The electric field gradient at Br in H₂CBr from density matrices under an energy cap

H₂CBr is planar (yz), with C–Br in that order along the twofold axis z. It has C–H = 1.09 Å, C–Br = 1.86 Å and ∠HCBr = 118°. Ĥ is the Coulomb Hamiltonian of 9 electrons (34 more are frozen) in 8 orbitals: 4b₂² 11a₁² 4b₁² 5b₂² 5b₁¹ of Hartree–Fock (ROHF) in cc-pVDZ, and the 3 virtual combinations closest to the STO-3G space. Its rounded integrals define a finite-basis problem, not the continuum one. Energies are in mEh, with totals counted from E(ROHF) = −2611.362 Eh. The spin-averaged Fock levels are 4b₂ −628 (52% on C), 11a₁ −535 (56% on Br), 4b₁ −444 (94% on Br), 5b₂ −412 (93% on Br), 5b₁ −123 (94% on C), 12a₁ 310 (52% on C), 13a₁ 584 (52% on H) and 6b₂ 668 (53% on H). Percentages are uncertified weights of orbitals on sets of like atoms and, below, of vectors in excitations i → a of the ROHF determinant (only the largest are listed).

ψ is the lowest of 580 ²B₁ states (in C₂v), and A is the electric field gradient at Br, Σq(3x² − r²)/r⁵ over all other charges q, about that nucleus (in a.u.). Operators are projected on these states. Enclose ⟨A⟩ in ψ by semidefinite programs over the 337 elements of the spin-averaged one- and two-electron density matrices, given the electron number N, the spin S and an upper bound U on the energy. Only the mean of S² is imposed, which is weaker than working in the state of largest S_z. Bounds are rounded outwards. Widths are taken from the printed bounds; other table entries, intermediate steps and diagnostics use unrounded values.

The one-electron matrix of A has the rounded eigenvalues −9.39, 0.01 (×3), 0.03, 0.05, 4.71, 6.43, and the nuclei and frozen electrons add 0.34. Filling the unrounded ones from either end with 5 up spins and 4 down spins gives A₋ = −18.4 ≤ A ≤ A₊ = 22.8. Shell by shell, ROHF gives 0.341 (nuclei and frozen electrons) + 2×0.265 (4b₂) + 2×2.805 (11a₁) − 2×8.693 (4b₁) + 2×4.394 (5b₂) − 0.691 (5b₁) ≈ −2.81. Every state has ⟨O†O⟩ ≥ 0 for O ~ aa (D), a†a† (Q) and a†a (G), and ⟨O†O + OO†⟩ ≥ 0 for aaa (T1) and a†aa (T2). For O ~ a†a that keep its spin and spatial symmetry, the eigenstate ψ also obeys 7 Brillouin equations ⟨[Ĥ, O]⟩ = 0 (B) and, being the lowest, stability, ⟨[O†, [Ĥ, O]]⟩ ≥ 0 (St). So ⟨A⟩ lies between the extremes of A over all density matrices that pass these tests and have ⟨Ĥ⟩ ≤ U; no gap is needed. With U = −32.95, from full CI, verified dual solutions give these intervals, whose widths are in units of 0.180, the distance from ROHF's −2.807 to the uncertified true −2.627:
conditions | largest block | seconds | energy ≥ | ⟨A⟩ | width
D and occupations ≤ 2 | 15 | 0.15 | −3016 | [−17.2, 22.8] | 220
DQ | 15 | 0.19 | −138 | [−7.0, 7.5] | 81
DQG | 22 | 0.37 | −39.9 | [−3.9, −0.9] | 17
DQG + B | 22 | 0.38 | −39.9 | [−3.2, −1.8] | 7.8
DQG + T1 + T2 | 144 | 5.6 | −33.57 | [−3.04, −2.17] | 4.8
DQG + T1 + T2 + B | 144 | 5.6 | −33.57 | [−2.78, −2.44] | 1.9

B removes 53% of the DQG width. It cannot raise the energy bound, since the relaxed set is closed under orbital rotations. T1 and T2 take the distance from that bound to U from 6.95 to 0.62, for which a square-root law predicts a width of 3×√(0.62/6.95) ≈ 0.90; it is 0.87. Keeping occupations between 0 and 2, DQG + B gives [−3.5, −1.2] without D, [−3.4, −0.1] without Q and [−6.1, 6.6] without G.

On states of this N and S, with the squares O†O sorted by O's spin, the DQG certificates read, with rounded multipliers, A + 3.9 ⪰ 0.0856(U − Ĥ) + squares, whose mean in ψ includes 41% from singlet G, 22% from triplet G and 16% from singlet Q; and −0.9 − A ⪰ 0.131(U − Ĥ) + squares, whose mean in ψ includes 41% from singlet G, 18% from triplet G and 16% from singlet Q. DQG's extreme one-electron density matrices (uncertified) differ most in:
element | of A | at the minimum | in ψ | at the maximum
4b₁–5b₁ | 2.46 | −0.063 | 0.037 | 0.180
11a₁–12a₁ | 3.13 | −0.125 | −0.010 | 0.091
4b₁ | −8.69 | 1.992 | 1.993 | 1.951
5b₁ | −0.69 | 1.001 | 1.006 | 1.034
The minimum has |⟨[Ĥ, O]⟩| = 140 for the rotation of 11a₁ into 12a₁, and a violated doublet T2 condition, led by a†(5b₁) a(11a₁) a(12a₁). The maximum has |⟨[Ĥ, O]⟩| = 94 for the rotation of 11a₁ into 12a₁, and a violated doublet T2 condition, led by a†(5b₁) a(5b₁) a(12a₁).

Looser caps give these intervals, beside the extremes over genuine states under the same cap:
cap U | all ²B₁ states (uncertified) | DQG | DQG + B | DQG + B + St
none | – | [−18.4, 22.8] | [−18.3, 22.7] | [−13.1, 22.7]
0 (ROHF) | [−5.1, 1.4] | [−5.4, 2.0] | [−3.8, −0.1] | [−3.8, −0.1]
−32.2 (CISD) | [−3.08, −2.13] | [−4.0, −0.8] | [−3.2, −1.7] | [−3.2, −1.7]
−32.95 (full CI) | [−2.674, −2.580] | [−3.9, −0.9] | [−3.2, −1.8] | [−3.2, −1.8]

Under the ROHF cap, DQG + B gives a narrower interval than perfect knowledge of which density matrices belong to states would. With no cap, B and St leave 87% of DQG's interval, and B alone 99.5%. The ROHF value, −2.807, is first excluded by DQG + T1 + T2 + B, and that proves that correlation in this space raises ⟨A⟩ by 0.02 to 0.37 a.u. ⟨A⟩ is negative, as DQG is the first to prove.